Weighted cluster bounds for the Hubbard model on the square lattice with flux π at n = 1

Spin-½ electrons move on an infinite two-dimensional lattice with sites A and B in each cell. Each cell's bonds, with the far end's cell offset in brackets, are of two types:
  α: A–B, B–A(1,0), with t = 1
  β: A–A(0,1), with t = 1; B–B(0,1), with t = −1
Each site has four bonds.

  H = −Σ_bonds t T_ij + Σ_sites (U/2) q_i²,

with T_ij = Σ_σ (c†_iσ c_jσ + h.c.) and q_i = n_i − 1. Here U = 3. There is n = 1 electron per site, and e is the ground-state energy per site. How well do clusters of 2 to 8 sites, and stars, bound e from below?

Bounds are rounded outwards (lower ones down, upper ones up), and levels are rounded down unless marked “about”; a tiny safety margin can shift even round values. Unless stated otherwise, gaps and percentages come from the printed numbers.

Single bonds. Sharing each site's terms equally among its bonds writes H as a sum of two-site operators h.
  α, 2 per cell: h = −T_12 + 0.375(q_1² + q_2²). Its covalent and even ionic singlets form [[0, −2], [−2, 0.75]]. With N = 0 to 4 electrons the lowest levels are 0.75, −0.625, 0.375 − 0.125√265 ≥ −1.6599, −0.625 and 0.75.
  β, 2 per cell: the same h as α.
The minima add, so e ≥ [2 × (−1.6599) + 2 × (−1.6599)]/2 = −3.3198.

Stars. Give each site its own terms and half of each of its bonds. Its neighbours then enter through a single orbital 2, with hopping ½√(Σt²).
  Σt² = 4 × 1², so h = −T_12 + 1.5 q_1², with lowest levels 1.5, −0.5, 0.75 − 0.25√73 ≥ −1.3861, −0.5 and 1.5 for N = 0 to 4.
So e ≥ 2 × (−1.3861)/2 = −1.3861.

Upper bounds come from trial states. Uncorrelated sites, filled at random so as to minimize just the on-site terms, have energy 0. A Hartree–Fock state with no appreciable local spins and about equal densities on all sites gives e ≤ −1.1660. Separate strips holding 7/8 of the bonds, in matrix-product states of bond dimension 120, give e ≤ −1.1193. A gap is the distance from a lower bound to −1.1660, relative to the energy 1.1660 gained over the uncorrelated sites.

Anderson's clusters. Averaging a ground state over the lattice's symmetries keeps its energy and gives equivalent terms equal means. All sites are equivalent. Symmetries may change signs of c, so within a type a hopping on a bond of opposite t counts with a minus sign. So if a cluster operator h has the same total coefficient, for each type of term, as one cell of H, then 2e = ⟨h⟩, which is at least the lowest level λ of h over all sectors of particle number and Sᶻ. Particle–hole symmetry makes a chemical potential unnecessary. A cluster's means refer to the lowest state of h, or to a mixture if there are several. The table gives the lower bound on e when each total is shared equally, and when the shares are optimized. Sites are named by position, so B10 is site B of cell (1,0).
row | sites | shape | bonds | largest sector | equal weights | optimized | gap | seconds
(a) | A00 B00 A01 | path | 1α 1β | 9 | −2.2636 | −2.1762 | 87% | <0.1
(b) | A00 B00 A01 B01 | 4-ring | 2α 2β | 36 | −2.1533 | −2.1533 | 85% | <0.1
(c) | A00 B00 B01 A10 | star | 2α 1β | 36 | −2.0216 | −1.8099 | 55% | <0.1
(d) | A00 B00 A01 B01 A02 | 4-ring, one dangling site | 2α 3β | 100 | −1.9881 | −1.8033 | 55% | 0.2
(e) | B00 A01 B01 B02 A11 | star | 2α 2β | 100 | −1.6196 | −1.3861 | 19% | 0.1
(f) | A00 B00 A01 B01 A02 B02 | two 4-rings | 3α 4β | 400 | −1.9431 | −1.7938 | 54% | 0.3
(g) | A00 B00 A01 B01 B02 A11 | 4-ring, two dangling sites | 3α 3β | 400 | −1.7441 | −1.3861 | 19% | 0.9
(h) | A00 B00 A01 B01 A02 B02 A11 | two 4-rings, one dangling site | 4α 4β | 1225 | −1.7574 | −1.3861 | 19% | 2
(i) | A00 B00 A01 B01 A02 B02 A10 A11 | three 4-rings | 5α 5β | 4900 | −1.7494 | −1.3861 | 19% | 30
(j) | B00 A01 B01 A02 B02 B03 A11 A12 | two 4-rings, two dangling sites | 4α 5β | 4900 | −1.6781 | −1.3689 | 17% | 6
With equal weights (f), (g), (h), (i) and (j) each lose to some smaller cluster. Optimized, (e) with 5 sites beats every equal-weight row. At equal size, optimized (c) beats (b), (e) beats (d), (g) beats (f) and (j) beats (i) despite having fewer bonds.

Number the sites as listed, from 1. Row (a) has bonds α 12, β 13. Its optimized weights round to
  h = −2 T_12 − 2 T_13 + 3 q_1².
With 0, 1, 2, … electrons the lowest levels are about 3.00, −1.70, −4.352, −4.352, −4.352, −1.70, 3.00. The proved minimum gives e ≥ −4.3524/2 = −2.1762.

Row (d) has bonds α 12 34, β 13 24 35. Its optimized weights round to
  h = −0.03 T_12 − 1.97 T_34 − 0.99 T_13 + 0.04 T_24 − 0.97 T_35 + 0.11 q_1² − 0.04 q_2² + 2.32 q_3² + 0.62 q_4² − 0.01 q_5².
The levels are about 3.00, −0.97, −3.46, −3.588, −3.607, −3.607, −3.607, −3.588, −3.46, −0.97, 3.00. The proved minimum gives e ≥ −3.6075/2 ≥ −1.8038. A separate certificate, not shown, has less rounded coefficients, and its own minimum over all particle numbers gives −1.8033.

Row (e) has bonds α 23 35, β 13 34. Its optimized weights round to
  h = −2(T_23 + T_35)/2 + 2(T_13 + T_34)/2 + 3 q_3².
The levels are about 3.00, −1.00, −2.772, −2.772, −2.772, −2.772, −2.772, −2.772, −2.772, −1.00, 3.00. The proved minimum gives e ≥ −2.7721/2 ≥ −1.3861.

Row (j) has bonds α 23 37 45 58, β 13 24 35 56 78. In its certificate, h is the sum over rows of the coefficient times the average of the operators.
operators | equal share | mean at equal shares (uncertified) | optimized coefficient, rounded
T_ij on β bonds, total −2:
  −T_13, −T_56 | 2/5 | 0.88 | −0.98
  T_24, T_78 | 2/5 | 1.48 | 0
  −T_35 | 1/5 | 0.83 | −1.02
q_i², total 3:
  q_1², q_6² | 1/4 | 0.16 | 0
  q_2², q_4², q_7², q_8² | 1/2 | 0.37 | 0
  q_3², q_5² | 1/4 | 0.43 | 3
The terms that leave no choice add −2(T_23 + T_37 + T_45 + T_58)/4.
The levels are about 3.00, 0.21, −1.76, −2.28, −2.738, −2.738, −2.738, −2.738, −2.738, −2.738, −2.738, −2.738, −2.738, −2.28, −1.76, 0.21, 3.00. The proved minimum gives e ≥ −2.7379/2 ≥ −1.3690. A separate certificate with less rounded coefficients gives −1.3689. Equal weights let ⟨T_24⟩ exceed ⟨−T_35⟩ by 0.65, and the optimum brings both to about 0.93.

Reweighting (j) gains 0.3092, or 60% of its gap at equal weights. By the unrounded bounds of separate runs, reweighting only T_ij gives 44% of that gain and only q_i² gives 17%.

The gap 0.2029 of (j) splits among the terms of H by the difference of their uncertified means (each T as on the first bond of its type):
term | coefficient per site | mean in the bound | in the best trial state | part of the gap
T_ij on α bonds | −1 | 0.954 | 0.958 | −0.004
T_ij on β bonds | −1 | 0.931 | 0.958 | −0.027
q_i² | 1.5 | 0.344 | 0.500 | 0.234

Result: −1.3689 ≤ e ≤ −1.1660, a gap of 17%. The lower bound comes from the separate certificate for row (j).